Casimir bounds for Ni₁₃ as a 13-site fragment of the kagome lattice

All 13 sites are Ni²⁺ (s = 1). H = Σ J Sᵢ·Sⱼ over 17 bonds (model values, cm⁻¹):
J = 8 on 1–2, 2–3, 2–4, 3–4, 4–6, 4–7, 5–6, 5–9, 6–7, 6–9, 7–8, 7–10, 8–10, 9–11, 9–12, 10–13, 11–12
Bound E₀, the lowest of its 1,594,323 energies, by splitting H into solvable pieces.

Bounds are rounded outwards (lower ones down, upper ones up). Gaps, the slack and its shares come from the printed numbers.

If H is a sum of pieces, E₀ is at least the sum of their lowest eigenvalues. S(A) sums the spins on the sites A, so S(A)² = Σ s(s+1) + 2Σ Sᵢ·Sⱼ. Two such spins of sizes a and b, coupled to c (written a ⊗ b → c), have S(A)·S(B) = [c(c+1) − a(a+1) − b(b+1)]/2. Images are under the 4 symmetries generated by (11 12) and (1 13)(2 10)(3 8)(4 7).

Minimizing each bond, E₀ ≥ −17×8×1×(1 + 1) = −272. That would need S₄·S(2,3,6,7) = −4×2 = −8, below its minimum −5.

A star is a site with some of its neighbours. A linear program shares the couplings among stars:
  4 S₄·S(2,3,6,7) ≥ −4×1×(4 + 1) = −20; likewise S₇·S(4,6,8,10)
  4 S₉·S(5,6,11,12) ≥ −4×1×(4 + 1) = −20
  4 S₄·S(2,3,6) ≥ −4×1×(3 + 1) = −16; likewise S₇·S(6,8,10)
  8 S₂·S(1,3) ≥ −8×1×(2 + 1) = −24; likewise S₁₀·S(8,13)
  4 S₅·S(6,9) ≥ −4×1×(2 + 1) = −12
  4 S₆·S(5,9) ≥ −4×1×(2 + 1) = −12
  4 S₁₁·S(9,12) ≥ −4×1×(2 + 1) = −12; likewise S₁₂·S(9,11)
Pairs in several pieces get their full J: 2×4 = 8 on 2–4, 3–4, 4–6, 4–7, 5–6, 5–9, 6–9, 9–11, 11–12 (and pairs equivalent by symmetry). So E₀ ≥ −2×20 − 20 − 2×16 − 2×24 − 12 − 12 − 2×12 = −188. No weights do better: ⟨Sᵢ·Sⱼ⟩ = −2 on 1–2, 3–4, 7–8, 10–13, 11–12; −1 on 2–3, 2–4, 4–6, 4–7, 6–7, 7–10, 8–10, 9–11, 9–12; −1.5 on 5–6, 5–9, 6–9 obeys all such inequalities at this energy. But it makes S(5,6,9)² = 6 + 2×(−3×1.5) = −3, below its minimum 0.

Adding triangles:
  4 S(2,3,4)² ≥ 0; likewise S(7,8,10)²
  4 S(4,6,7)² ≥ 0
  4 S(5,6,9)² ≥ 0
  4 S(9,11,12)² ≥ 0
  8 S₁·S₂ ≥ −8×1×(1 + 1) = −16; likewise S₁₀·S₁₃
Subtract the squares' s(s+1) terms, 60×2 = 120. So E₀ ≥ −2×16 − 120 = −152.

Any state's mean energy bounds E₀ from above. A collinear state with 2, 4, 9, 10 down frustrates 2–4, 5–6, 6–7, 7–8, 11–12 and gives −12×8 + 5×8 = −56. In a coupled state Sᵢ acts as gᵢS(A) (projection theorem), with g = 1 at first. Joining A to B adds the energy K times the product S(A)·S(B), where K = Σ J gᵢgⱼ over the bonds between them:
  Align S(6,8) to 2: g = 1/2.
  S₁ with S₂, 1 ⊗ 1 → 0: product (0 − 2 − 2)/2 = −2, K = 8, energy −16.
  S₁₀ with S₁₃, 1 ⊗ 1 → 0: product (0 − 2 − 2)/2 = −2, K = 8, energy −16.
  S₃ with S₄, 1 ⊗ 1 → 0: product (0 − 2 − 2)/2 = −2, K = 8, energy −16.
  S(6,8) with S₇, 2 ⊗ 1 → 1: product (2 − 6 − 2)/2 = −3, K = 2×8×(1/2) = 8, energy −24; g scales by (6 − 3)/2 = 3/2 and −1/2.
  S₁₁ with S₁₂, 1 ⊗ 1 → 1: product (2 − 2 − 2)/2 = −1, K = 8, energy −8; g scales by 1/2 and 1/2.
  S₅ with S(6,7,8), 1 ⊗ 1 → 1: product (2 − 2 − 2)/2 = −1, K = 8×(3/4) = 6, energy −6; g scales by 1/2 and 1/2.
  S(5,6,7,8) with S(11,12), 1 ⊗ 1 → 2: product (6 − 2 − 2)/2 = 1, K = 0, energy 0; g scales by 1/2 and 1/2.
  S(5,6,7,8,11,12) with S₉, 2 ⊗ 1 → 1: product (2 − 6 − 2)/2 = −3, K = 3×8×(1/4) + 8×(3/16) = 7.5, energy −22.5.
So E₀ ≤ −3×16 − 24 − 8 − 6 − 22.5 = −108.5, with S = 1 carried by S(5…9,11,12).

method | certified E₀ | relative gap to −117.23
17 bonds | ≥ −272.00 | 132%
+ 57 stars | ≥ −188.00 | 60%
+ 5 triangles | ≥ −152.00 | 30%
+ mixtures of S(A)², S(B)², S(A)·S(B) on pairs, ≤ 6 connected sites, stars or bicliques (0.2 s) | ≥ −136.96 | 17%
SDP, ⟨O†O⟩ ≥ 0 for O linear in the spins (39 moments, <0.1 s) | ≥ −152.01 | 30%
SDP, O quadratic (1263 moments, 1 s) | ≥ −123.60 | 5.4%
collinear | ≤ −56.00 | 52%
coupled | ≤ −108.50 | 7.4%
matrix-product state (80 multiplets kept, S = 0, 3 s) | ≤ −117.23 | 0

Uncertified ⟨Sᵢ·Sⱼ⟩, averaged over images, in the matrix-product state (coupled state in brackets): −1.825 (−2.000) on 1–2, −0.621 (0.000) on 2–3, −0.069 (0.000) on 2–4, −1.335 (−1.750) on 3–4, −0.701 (−0.750) on 4–6, −0.701 (0.000) on 4–7, −1.335 (−0.750) on 5–6, −0.621 (−0.750) on 5–9, −0.069 (−0.563) on 6–9, −0.912 (−0.750) on 9–11, −1.000 (−1.000) on 11–12. The last split's slack, −117.23 + 152 = 34.77, divides among its pieces by how far their means in that state (from unrounded correlations) exceed their minima:
piece | mean | minimum | share with images
4 S(2,3,4)² | 7.8 | 0 | 45%
4 S(5,6,9)² | 7.8 | 0 | 22%
4 S(4,6,7)² | 7.2 | 0 | 21%
8 S₁·S₂ | −14.6 | −16 | 8%
4 S(9,11,12)² | 1.4 | 0 | 4%